A sum of squares for an Ising model with transverse fields on some sites on a graph of six sites and eleven bonds

Each site has a spin ½ with Pauli matrices X, Y, Z, and a string is a product of these. Enclose the lowest eigenvalue E₀ of
  (a) H = 2Z₁Z₂ + 2Z₁Z₃ + 2Z₁Z₄ + 3Z₁Z₅ + 3Z₂Z₅ + 2Z₂Z₆ + 3Z₃Z₅ + 2Z₃Z₆ + 3Z₄Z₅ + 2Z₄Z₆ + 3Z₅Z₆ − X₅ − X₆
  (b) H = 3Z₁Z₂ + 3Z₁Z₃ + 3Z₁Z₄ + Z₁Z₅ + 3Z₂Z₅ + 3Z₂Z₆ + 3Z₃Z₅ + 3Z₃Z₆ + 3Z₄Z₅ + 3Z₄Z₆ + Z₅Z₆ − X₁ − 2X₃ − X₆

Bounds are rounded outwards (lower ones down, upper ones up). Unless stated otherwise, percentages come from the rounded numbers as printed.

(a) Giving each term its own lowest eigenvalue, E₀ ≥ −29. The aim is to write the energy as a constant plus squares A†A, whose means cannot be negative. H is unchanged by the site permutations (2 3 4) and (2 3). Average the ground state over the group that these generate, and write ≃ between operators that then have equal means. Then H ≃ 6Z₁Z₂ + 3Z₁Z₅ + 9Z₂Z₅ + 6Z₂Z₆ + 3Z₅Z₆ − X₅ − X₆. In A†A, two strings with real coefficients leave a cross term only if they commute, and a relative factor i reverses that. Take
  A₁ = 3Z₁Z₃ + 3Z₃Z₅ − iZ₃Y₅ + 6Z₂Z₃
    A₁†A₁ = 55 + 18Z₁Z₅ + 36Z₁Z₂ − 6X₅ + 36Z₂Z₅
  A₂ = 2 + 5Z₂Z₅ + Z₂Z₆ + 5Z₅Z₆ − iZ₅Y₆
    A₂†A₂ = 56 + 30Z₂Z₅ + 54Z₂Z₆ + 30Z₅Z₆ − 2Z₂Z₅X₆ − 10X₆
Let W = 5A₁†A₁ + 3A₂†A₂, and compare it with the energy term by term:
operator | coefficient in W | in 30H
Z₁Z₂ | 5·36 = 180 | 180
Z₁Z₅ | 5·18 = 90 | 90
Z₂Z₅ | 5·36 + 3·30 = 270 | 270
Z₂Z₆ | 3·54 = 162 | 180
Z₅Z₆ | 3·30 = 90 | 90
X₅ | 5·(−6) = −30 | −30
X₆ | 3·(−10) = −30 | −30
Z₂Z₅X₆ | 3·(−2) = −6 | 0
1 | 5·55 + 3·56 = 443 | 0
So 30H ≃ W − 443 + 18Z₂Z₆ + 6Z₂Z₅X₆. As ⟨W⟩ ≥ 0 and no string's mean exceeds 1 in size, E₀ ≥ (−443 − 18 − 6)/30 = −467/30 ≥ −15.5667.

For an upper bound, take these blocks side by side (unnormalized, with Z = 1 on ↑):
  5|↑↓↑⟩ + |↑↓↓⟩ on sites 1, 3 and 6, with ⟨Z₁⟩ = 1, ⟨Z₃⟩ = ⟨Z₁Z₃⟩ = −1, ⟨X₆⟩ = 5/13, ⟨Z₆⟩ = 12/13, ⟨Z₃Z₆⟩ = −12/13
  6|↓↓↑⟩ + |↓↓↓⟩ on sites 2, 4 and 5, with ⟨Z₂⟩ = ⟨Z₄⟩ = −1, ⟨X₅⟩ = 12/37, ⟨Z₅⟩ = 35/37, ⟨Z₂Z₅⟩ = ⟨Z₄Z₅⟩ = −35/37
A term's mean is the product of its parts' means in the blocks. This gives ⟨H⟩ = 2·(−1) + 2·(−1) + 2·(−1) + 3·(35/37) + 3·(−35/37) + 2·(−1)·(12/13) + 3·(−1)·(35/37) + 2·(−12/13) + 3·(−35/37) + 2·(−1)·(12/13) + 3·(35/37)·(12/13) − 12/37 − 5/13 = −7361/481 ≤ −15.3035.

Hence −15.5667 ≤ E₀ ≤ −15.3035, a gap of 1.7% of the trial energy's depth below the spectrum's mean (at 0). Numerically (uncertified) E₀ ≈ −15.3206, so the lower bound has 94% of the slack. Of the unrounded lower bound's slack in the ground state, in shares rounded to add up, the squares in turn hold 2%, 29%, and the leftover terms 69%.

(b) Term by term, E₀ ≥ −33. H is unchanged by the site permutations (1 6) and (2 4). Average the ground state over the group that these generate, and write ≃ between operators that then have equal means. Then H ≃ 12Z₁Z₂ + 6Z₁Z₃ + 2Z₁Z₅ + 6Z₂Z₅ + 3Z₃Z₅ − 2X₁ − 2X₃. Take
  A₁ = 3 + 9Z₃Z₅ + 6Z₅Z₆ − 2iY₃Z₅
    A₁†A₁ = 130 + 54Z₃Z₅ + 36Z₅Z₆ + 108Z₃Z₆ − 36X₃ ≃ 130 + 54Z₃Z₅ + 36Z₁Z₅ + 108Z₁Z₃ − 36X₃
  A₂ = 6 + 6Z₁Z₄ − iY₁Z₄
    A₂†A₂ = 73 + 72Z₁Z₄ − 12X₁ ≃ 73 + 72Z₁Z₂ − 12X₁
Let W = A₁†A₁ + 3A₂†A₂:
operator | in W | in 18H
Z₁Z₂ | 3·72 = 216 | 216
Z₁Z₃ | 108 | 108
Z₁Z₅ | 36 | 36
Z₂Z₅ | 0 | 108
Z₃Z₅ | 54 | 54
X₁ | 3·(−12) = −36 | −36
X₃ | −36 | −36
1 | 130 + 3·73 = 349 | 0
So 18H ≃ W − 349 + 108Z₂Z₅. Thus E₀ ≥ (−349 − 108)/18 = −457/18 ≥ −25.3889.

For an upper bound, take these blocks side by side:
  |↓↑↓⟩ on sites 1, 4 and 5, with ⟨X₁⟩ = 0, ⟨Z₁⟩ = ⟨Z₅⟩ = ⟨Z₁Z₄⟩ = ⟨Z₄Z₅⟩ = −1, ⟨Z₄⟩ = ⟨Z₁Z₅⟩ = 1
  7|↑↑↓⟩ + |↑↓↓⟩ on sites 2, 3 and 6, with ⟨Z₂⟩ = 1, ⟨X₃⟩ = 7/25, ⟨Z₃⟩ = 24/25, ⟨X₆⟩ = 0, ⟨Z₆⟩ = ⟨Z₂Z₆⟩ = −1, ⟨Z₃Z₆⟩ = −24/25
This gives ⟨H⟩ = 3·(−1) + 3·(−1)·(24/25) + 3·(−1) + 1 + 3·(−1) + 3·(−1) + 3·(24/25)·(−1) + 3·(−24/25) + 3·(−1) + 3·(−1) + (−1)·(−1) − 2·(7/25) = −126/5 = −25.2.

Hence −25.3889 ≤ E₀ ≤ −25.2, a gap of 0.75% of the trial energy's depth below the spectrum's mean (at 0). Numerically E₀ ≈ −25.3458, so the upper bound has 77% of the slack. The squares hold 75%, 25%, and the leftover terms 0%.